A sum of squares for the cluster model in a field on an infinite decorated chain of three sites per cell

Each site has a spin ½ with Pauli matrices X, Y, Z, and a string is a product of these. H is the sum of h over all shifts of the site numbers by multiples of 3. Enclose the ground-state energy per cell, e₀, for
  h = −X₁Z₂ − Z₁X₂Z₃ − Z₃Z₅X₆Z₉ − Y₁ − Y₂ − Y₃

Bounds are rounded outwards (lower ones down, upper ones up). Unless stated otherwise, percentages come from the rounded numbers as printed.

Giving each term its own lowest eigenvalue, e₀ ≥ −6. The aim is to write the energy as a constant plus squares A†A, whose means cannot be negative. H is unchanged by shifts. Average the ground state over them, and write ≃ between operators that then have equal means. In A†A, two strings with real coefficients leave a cross term only if they commute, and a relative factor i reverses that. Take
  A₁ = 4 − 3Z₃Z₅X₆Z₉ − 3Y₆ − Z₆
    A₁² = 35 − 24Z₃Z₅X₆Z₉ − 24Y₆ − 8Z₆ ≃ 35 − 24Z₃Z₅X₆Z₉ − 24Y₃ − 8Z₃
  A₂ = 8 − 3X₁Z₂ − 3Z₁X₂Z₃ − 3Y₁ − 3Y₂ + 2iX₁X₂ + 2iZ₁Z₂ + 2iX₁X₂Z₃ + 2iZ₁Z₂Z₃
    A₂†A₂ = 116 − 48X₁Z₂ − 48Z₁X₂Z₃ − 48Y₁ − 48Y₂ + 2Y₁Y₂Z₃ + 2Y₁Y₂ + 16Z₃
Let W = 2A₁² + A₂†A₂, and compare it with the energy term by term:
operator | coefficient in W | in 48h
X₁Z₂ | −48 | −48
Z₁X₂Z₃ | −48 | −48
Z₃Z₅X₆Z₉ | 2·(−24) = −48 | −48
Y₁ | −48 | −48
Y₂ | −48 | −48
Y₃ | 2·(−24) = −48 | −48
Z₃ | 2·(−8) + 16 = 0 | 0
Y₁Y₂Z₃ | 2 | 0
Y₁Y₂ | 2 | 0
1 | 2·35 + 116 = 186 | 0
So 48h ≃ W − 186 − 2Y₁Y₂Z₃ − 2Y₁Y₂. As ⟨W⟩ ≥ 0 and no string's mean exceeds 1 in size, e₀ ≥ (−186 − 2 − 2)/48 = −95/24 ≥ −3.9584.

For an upper bound, start from the state with Y₁ = Y₂ = Y₃ = 1, repeated every three sites. With c = cos θ and s = sin θ, U = exp(iθG/2) has U†PU = cP + i·sPG if P anticommutes with G. Apply U, with all its repeats, in turn for
  G = Z₁Z₂, c₁ = 15/17, s₁ = 8/17
  G = Z₁X₂X₃, c₂ = 12/13, s₂ = −5/13
  G = Z₃Z₅Z₆Z₉, c₃ = 40/41, s₃ = 9/41
Only products of the fixed strings have nonzero means in the starting state, so ⟨X₁Z₂⟩ = s₁ = 8/17, ⟨Z₁X₂Z₃⟩ = −s₂c₃ = 200/533, ⟨Z₃Z₅X₆Z₉⟩ = c₂c₃²s₃ = 172800/895973, ⟨Y₁⟩ = c₁c₂ = 180/221, ⟨Y₂⟩ = c₁c₂c₃ = 7200/9061, ⟨Y₃⟩ = c₂c₃³ = 768000/895973. This gives ⟨h⟩ = −8/17 − 200/533 − 172800/895973 − 180/221 − 7200/9061 − 768000/895973 ≤ −3.5049.

Hence −3.9584 ≤ e₀ ≤ −3.5049, a gap of 13% of the trial energy's depth below the spectrum's mean (at 0). A ring of 12 sites gives −3.659 (uncertified). Of the unrounded lower bound's slack in that ring, in shares rounded to add up, the squares in turn hold 76%, 17%, and the leftover terms 7%.